Lower bounds from spin-reflection positivity for a C₁₂H₁₂ hydrocarbon with one hexagon in the Pariser–Parr–Pople model

The molecule is C₁₂H₁₂, with the SMILES C=CC(=C)C=C1C=CC=CC1=C. Its 12 carbons, numbered in that order, have one π orbital each, and the 12 bonds are 1–2–3–4, 5–6–…–12, 3–5 and 6–11. The Hamiltonian is H = −t Σ hᵢⱼ + U Σ nᵢ↑nᵢ↓ + Σ Vᵢⱼ(nᵢ − 1)(nⱼ − 1), where hᵢⱼ = Σσ (c†ᵢσ cⱼσ + h.c.) hops along a bond. Here t = 2.4 eV and U = 11.26 eV. The geometry is idealized as flat, with bonds of 1.4 Å, regular rings, radial bonds from the rings and 120° angles in the chains; 1–2–3–5, 2–3–5–6 and 3–5–6–11 are trans. The last sum has each pair of atoms once. At r Å apart, Vᵢⱼ is Ohno's form U/√(1 + (Ur/14.4)²) rounded to 0.01 eV, which at the shortest distances gives 7.59 eV at 1.40 Å, 5.25 eV at 2.425 Å and 4.68 eV at 2.80 Å.

E(M) is the lowest energy of this finite lattice model with 12 π electrons and Sᶻ = M, that is, with total spin at least M. We certify these energies and the spin gap.

Bounds are rounded outwards (lower ones down, upper ones up), unless marked ≈. Differences and percentages come from the printed numbers, and errors marked < are rounded up.

Atoms 1, 3, 6, 8, 10 and 12 form one sublattice, against six in the other, and we start from half the difference, M = 0. Exchange particles and holes for the down spins, with a sign on one sublattice. A state becomes a 924×924 matrix W, indexed by the occupations a of six up electrons and b of six down holes. H acts as L(W) = TW + WT + D∘W, where T is the spinless hopping, ∘ multiplies entries, and D(a, b) = ½Σᵢⱼ Vᵢⱼ(aᵢ − bᵢ)(aⱼ − bⱼ) with Vᵢᵢ = 11.26 eV. Moving one electron from atom 1 to 2 costs D = 11.26 − 7.59 = 3.67 eV. The matrix V has no eigenvalue below 1.68 eV, so the cross term −a·Vb is minus a Gram matrix.

Replacing a Hermitian W by |W| can't raise that term and changes no other, so some lowest state has W₀ ⪰ 0 (Lieb). If W ≻ 0 and L(W) ⪰ eW, then E(0) tr(W₀W) = tr(W₀L(W)) ≥ e tr(W₀W). This matrix form of Barta's bound needs only 924×924 factorizations for 853,776 amplitudes. The Hückel levels are ±5.413, ±4.409, ±3.057, ±2.794, ±1.711 and ±0.548 eV. W = 1 has L(W) = 2T, so the lowest six give e ≈ 2×(−17.932) = −35.864 eV. The best determinant found gives −23.85296 eV and a converged Lanczos vector −25.55372 eV. Errors below are measured from the latter, as shares of the correlation energy between the two, 1.70076 eV.

The matrix exp(−βT) is a projected spin-density-wave state, and multiplying its entries by exp(−gD), a Jastrow factor, keeps it positive (β and g are in 1/eV). With tr W² = 1 and δ = 10⁻⁷ added to the diagonal, the largest e and the Rayleigh quotient bracket E(0) (a dash is below −100):

β | g = 0 | g = 0.02 | g = 0.05 | g = 0.07 | g = 0.1
0.3 | [−36, −22.9] | [−28.4, −22.6] | [−27.7, −21.9] | [−27.9, −21.3] | [−28.5, −20.3]
0.5 | [–, −24.2] | [−72, −24.55] | [−29.2, −24.63] | [−26.6, −24.4] | [−27.3, −24.0]
0.7 | [–, −24.1] | [–, −24.72] | [−43, −25.15] | [−28.7, −25.22] | [−27.4, −25.04]
1.5 | [–, −23.5] | [–, −24.2] | [−75, −25.02] | [−59, −25.27] | [−45, −25.37]
3 | [–, −23.1] | [–, −23.9] | [–, −24.76] | [–, −25.06] | [–, −25.21]
10 | [–, −23.0] | [–, −23.8] | [–, −24.69] | [–, −24.99] | [–, −25.16]

The best lower bound here, at β = 0.5 and g = 0.07, errs by 62%, and the best upper bound, at β = 1.5 and g = 0.1, by 11%. The latter state's own lower bound is worse than that of W = 1. Lanczos vectors grown from W = 1 needn't be positive, so δ is tuned for their lower bounds.

steps | least eigenvalue of W | δ | E(0) ≥ | error | E(0) ≤ | error
4 | −0.04 | 0.1 | −30.75 | 306% | −19.998 | 327%
8 | −0.01 | 0.1 | −27.14 | 93% | −24.908 | 38%
12 | −0.007 | 0.1 | −28.56 | 177% | −25.504 | 2.9%
16 | −9×10⁻⁴ | 0.01 | −27.77 | 130% | −25.5484 | 0.31%
24 | −6×10⁻⁵ | 0.001 | −26.14 | 34% | −25.55368 | 0.0024%
32 | −5×10⁻⁶ | 3×10⁻⁵ | −25.581 | 1.6% | −25.55372 | <0.0006%

After 96 Lanczos steps, W's eigenvalues begin 0.862, 0.356, 0.167, 0.141 and 0.128, and 22 of the 924 are below 10⁻⁷. With δ = 10⁻⁹ it proves −25.55373 ≤ E(0) ≤ −25.55372 eV, in 7.6 s. Other sectors go the same way.

M | size of W | free electrons | E(M) ≥ | E(M) ≤ | E(M) − E(M − 1)
0 | 924 | −35.864 | −25.5538 | −25.5537 | –
1 | 792 | −34.768 | −24.8668 | −24.8667 | [0.6869, 0.6871]
2 | 495 | −31.346 | −22.3537 | −22.3536 | [2.5130, 2.5132]
3 | 220 | −25.758 | −18.2859 | −18.2858 | [4.0677, 4.0679]
4 | 66 | −19.644 | −13.5147 | −13.5146 | [4.7711, 4.7713]
5 | 12 | −10.826 | −7.2768 | −7.2767 | [6.2378, 6.2380]
6 | 1 | 0.000 | 0.0000 | 0.0000 | [7.2767, 7.2768]

So the ground state is a singlet, and the lowest state of higher spin is 0.6869 to 0.6871 eV above it, against 1.096 eV for free electrons.